Ranking five arrangements of BeHe₂⁶⁺ at R = 0.6 bohr

Two electrons (three for doublets and quartets) move in the continuum around fixed charges Z = 4, 2 and 2. In atomic units Ĥ is the sum of h = −∇²/2 − ΣZ/r for each electron and the Coulomb energies among the electrons and among the centres. With R = 0.6, the shapes are:
(a) He(1), Be and He(2) lie on a line in that order, with spacing R (D∞h)
(b) Be, He(1) and He(2) lie on a line in that order, with spacing R (C∞v)
(c) He(1) and He(2) are each a distance R from Be, at an angle of 90° (C2v, in the yz plane)
(d) He(1) and He(2) are each a distance R from Be, at an angle of 120° (C2v, in the yz plane)
(e) Be, He(1) and He(2) form an equilateral triangle of side R (C2v, in the yz plane)
How are their lowest singlets, triplets, doublets and quartets ordered?

Bounds are rounded outwards (lower ones down, upper ones up). Widths come from the printed bounds.

Each shape's own Coulomb energy, and certified bounds on its lowest one-electron levels, are:

shape | centres' energy | lower bounds on the levels of h
(a) | 2·8/0.6 + 4/1.2 = 30 | 1σg −14.654, 1σu −8.338, 1πu −6.076
(b) | 4/0.6 + 8/0.6 + 8/1.2 ≈ 26.667 | 1σ −13.388, 2σ −8.920, 1π −5.735
(c) | 2·8/0.6 + 4/0.8485 ≈ 31.381 | 1a₁ −14.886, 1b₂ −7.894, 2a₁ −7.799
(d) | 2·8/0.6 + 4/1.0392 ≈ 30.516 | 1a₁ −14.753, 1b₂ −8.166, 2a₁ −7.101
(e) | 4/0.6 + 2·8/0.6 ≈ 33.333 | 1a₁ −15.126, 2a₁ −8.714, 1b₂ −7.428

The electrons' repulsion is positive, so filling those levels gives a lower bound, called bare. Bazley's bound restores part of the repulsion, by the Cauchy–Schwarz inequality 1/r₁₂ ≥ (Q r₁₂ Q)⁻¹ on a set Q of orbital pairs. Correlated Gaussians give the upper bound. If that lies below Bazley's bound ρ on the next level of the same symmetry (or a later one, if several are treated together), their residual, weighted by the inverse kinetic energy, gives a third lower bound (Temple and Lehmann). The lowest singlet has no node and so is totally symmetric, while for other spins the lower bounds are taken over every symmetry and Gaussians are tried in the likeliest. The leading configurations' weights are uncertified. Energies below include the centres' own, unrounded. Each enclosure's width is divided by the difference between the table's highest and lowest upper bounds, and braces group overlapping enclosures.

singlet | lowest found | bare | Bazley | best enclosure | width
(a) | ¹Σg⁺ (1σg)² 98% | 0.692 | 2.968 | [3.12932933, 3.12933458] | 0.00016%
(b) | ¹Σ⁺ (1σ)² 98% | −0.110 | 1.959 | [2.1507872, 2.1508357] | 0.0015%
(c) | ¹A₁ (1a₁)² 98% | 1.608 | 3.848 | [4.0113893, 4.0114029] | 0.00041%
(d) | ¹A₁ (1a₁)² 98% | 1.009 | 3.266 | [3.4408694, 3.4408808] | 0.00035%
(e) | ¹A₁ (1a₁)² 99% | 3.081 | 5.287 | [5.4468863, 5.4469014] | 0.00046%

So (b) < (a) < (d) < (c) < (e), with (b) the lowest of these by at least 0.97849363. Of 10 comparisons with the upper bounds, the bare bounds settle 1, Bazley's 10 and the best 10. Without the centres' energy the order is (e) < (c) < (d) < (a) < (b).

triplet | lowest found | bare | Bazley | best enclosure | width
(a) | ³Σu⁺ 1σg 1σu over 99% | 7.008 | 8.273 | [8.2908283, 8.2908441] | 0.00030%
(b) | ³Σ⁺ 1σ 2σ over 99% | 4.358 | 5.464 | [5.500652, 5.500764] | 0.0021%
(c) | ³B₂ 1a₁ 1b₂ over 99% | 8.600 | 9.870 | [9.8906495, 9.8907408] | 0.0017%
(d) | ³B₂ 1a₁ 1b₂ over 99% | 7.596 | 8.862 | [8.8894061, 8.8894669] | 0.0011%
(e) | ³A₁ 1a₁ 2a₁ over 99% | 9.493 | 10.814 | [10.842080, 10.842217] | 0.0026%

So (b) < (a) < (d) < (c) < (e), with (b) the lowest of these by at least 2.7900643. Of 10 comparisons with the upper bounds, the bare bounds settle 7, Bazley's 10 and the best 10. Without the centres' energy the order is (e) < (a) < (d) < (c) < (b).

doublet | lowest found | bare | Bazley | best enclosure | width
(a) | ²Σu⁺ | −7.646 | −2.733 | [−2.5419, −2.5197] | 0.56%
(b) | ²Σ⁺ | −9.030 | −4.577 | [−4.3046, −4.2877] | 0.43%
(d) | ²B₂ | −7.157 | −2.273 | [−2.04075, −2.03402] | 0.17%
(e) | ²A₁ | −5.633 | −0.582 | [−0.4041, −0.3256] | 2.0%

No doublet was sought for (c). For the others (b) < (a) < (d) < (e), with (b) the lowest of these by at least 1.7458. Of 6 comparisons with the upper bounds, the bare bounds settle 0, Bazley's 6 and the best 6. Without the centres' energy the order is (e) < (d) < (a) < (b).

quartet | lowest found | bare | Bazley | best enclosure | width
(a) | ⁴Σu⁺ | 0.932 | 4.087 | [4.0927, 4.1264] | 0.84%
(b) | ⁴Π | −1.377 | 1.698 | [1.698, 1.776] | 1.9%
(d) | ⁴B₂ | 0.495 | 3.945 | [3.9732, 4.0060] | 0.81%
(e) | ⁴B₂ | 2.065 | 5.739 | [5.7902, 5.8062] | 0.40%

No quartet was sought for (c). For the others (b) < (d) < (a) < (e), with (b) the lowest of these by at least 2.1972. Of 6 comparisons with the upper bounds, the bare bounds settle 1, Bazley's 6 and the best 6. Without the centres' energy the order is (e) < (d) < (a) < (b).